¹⁸⁵Pb in the i13/2–p3/2–f5/2–p1/2 shell model with a surface delta force

¹⁸⁵Pb is modelled as three neutrons outside an inert ¹⁸²Pb core, in the finite basis of the orbits 0i13/2, 2p3/2, 1f5/2 and 2p1/2 at ε = 0, 0.7, 1 and 1.6 MeV. They interact only through the surface delta force −4πA δ(Ω₁₂), with all radial integrals set to 1 and A = 0.1 MeV. Bound the ground-state energy E, the lowest of 198 levels.

After allowing for any numerical error, bounds are rounded outwards (lower ones down, upper ones up). Gaps come from the printed numbers, and each set of other percentages is rounded to sum to 100%, counting any unlisted rest.

Some diagonal elements of the interaction V, in MeV:
i13/2–i13/2, J = 0, 2, 4, 6, 8, 10, 12: −0.70, −0.17, −0.09, −0.06, −0.04, −0.03, −0.02
i13/2–p3/2, J = 5…8: −0.18, 0, −0.06, 0
i13/2–f5/2, J = 4…9: 0, −0.03, 0, −0.06, 0, −0.16
p3/2–p3/2, J = 0, 2: −0.20, −0.04
p3/2–f5/2, J = 1…4: 0, −0.03, 0, −0.11
f5/2–f5/2, J = 0, 2, 4: −0.30, −0.07, −0.03
Between J = 0 pairs in i13/2, p3/2, f5/2, p1/2, V ≈ [−0.70, −0.37, −0.46, −0.26; −0.37, −0.20, −0.24, −0.14; −0.46, −0.24, −0.30, −0.17; −0.26, −0.14, −0.17, −0.10].

Average over all determinants of (i13/2)³. Pair counts times means of the unrounded V are 3·(−0.054) for i13/2–i13/2. With Σε = 0, this centroid gives E ≤ −0.16.

H is the sum over 3 pairs of V + (ε₁ + ε₂)/2, whose lowest eigenvalues are at least −1.008 (J = 0⁺), −0.235 (J = 2⁺), −0.110 (J = 4⁺) and −0.061 (J = 6⁺). So E ≥ 3·(−1.008) ≥ −3.03. By Sasaki's bound one pair state holds at most (3 − 1)/2 = one pair, so filling the multiplets gives E ≥ 1·(−1.008) + 2·(−0.235) ≥ −1.48.

Minimizing ⟨H⟩ over two-body density matrices that obey necessary conditions gives a lower bound. Coupled to good angular momentum, the matrix has 67 entries. D, Q and G require ⟨O†O⟩ ≥ 0 for O = aa, a†a† and a†a, and T1 and T2 require ⟨O†O + OO†⟩ ≥ 0 for a†a†a† and a†a†a, in blocks labelled by the rank and parity of O. Where a row's optimum clearly violates a block not yet imposed, one is named.
conditions | blocks, largest size | E ≥ | gap | violated eigenvalue | time
D | 15, 6 | −3.03 | 304% | G(1⁺): −0.17 | 20 ms
DQ | 30, 6 | −3.03 | 304% | G(1⁺): −0.17 | 30 ms
DG | 35, 9 | −1.34 | 66% | – | 80 ms
DQG | 50, 9 | −1.34 | 66% | – | 90 ms
+T1 | 80, 16 | −1.34 | 66% | – | 0.2 s
+T2 | 115, 50 | −1.34 | 66% | – | 1 s
From above, Hartree–Fock (0.1 s) gives −0.33 and diagonalization in the better parity sector (87 states, 8 ms) gives −0.87. So −1.34 ≤ E ≤ −0.87 MeV, with the lower bound from the DG row, whose own certificate isn't printed. Gaps to that upper bound are shares of 0.71 MeV, the trial state's gain below the centroid.

In the trial state, the DQG certificate's squares make up its gap of 0.47 MeV (G 100%, D under 1%). Of its 20 G blocks, these matter most. Listed, from unrounded values, are the lowest eigenvalue at the DQ optimum, the MeV lost if the block is dropped, its squares' value in the trial state, and the main transitions in its leading square.
block | eigenvalue | loss | value | transitions
(9⁺) | −0.17 | 0.017 | 0.04 | 100% i13/2→i13/2
(1⁺) | −0.17 | 0.011 | 0.08 | 38% f5/2→f5/2, 19% f5/2→p3/2, 11% p3/2→f5/2
(3⁺) | −0.17 | 0.0053 | 0.12 | 31% f5/2→f5/2, 29% p1/2→f5/2, 14% f5/2→p1/2

The orbits' occupations (uncertified), and the number of pairs in the fullest J = 0 state, with I the total spin:
optimum | i13/2 | p3/2 | f5/2 | p1/2 | pairs | ⟨I²⟩
DQ | 2.44 | 0.24 | 0.26 | 0.05 | 3.00 | −122.3
DQG | 2.75 | 0.12 | 0.11 | 0.02 | 1.41 | 0.0
+T1 | 2.75 | 0.12 | 0.11 | 0.02 | 1.41 | 0.0
+T2 | 2.75 | 0.12 | 0.11 | 0.02 | 1.41 | 0.03
Hartree–Fock | 3.00 | 0 | 0 | 0 | 0.14 | 47.6
diagonalization | 2.84 | 0.08 | 0.07 | 0.01 | 0.87 | 48.8
The +T2 optimum is still no state, as an odd number of nucleons has ⟨I²⟩ ≥ 3/4.

The lowest level of each of these spins, with the same H, has these two lower bounds and upper bound:
I | DQG | +T2 | E ≤
1/2 | −1.34 | −1.33 | 0.43
3/2 | −1.33 | −1.33 | −0.25
5/2 | −1.32 | −1.31 | −0.18
7/2 | −1.31 | −1.29 | −0.20
9/2 | −1.29 | −1.26 | −0.27
11/2 | −1.27 | −1.22 | −0.33
13/2 | −1.24 | −1.17 | −0.87
These figures can't order I = 1/2, 3/2, 5/2, 7/2, 9/2 or 11/2 against I = 13/2.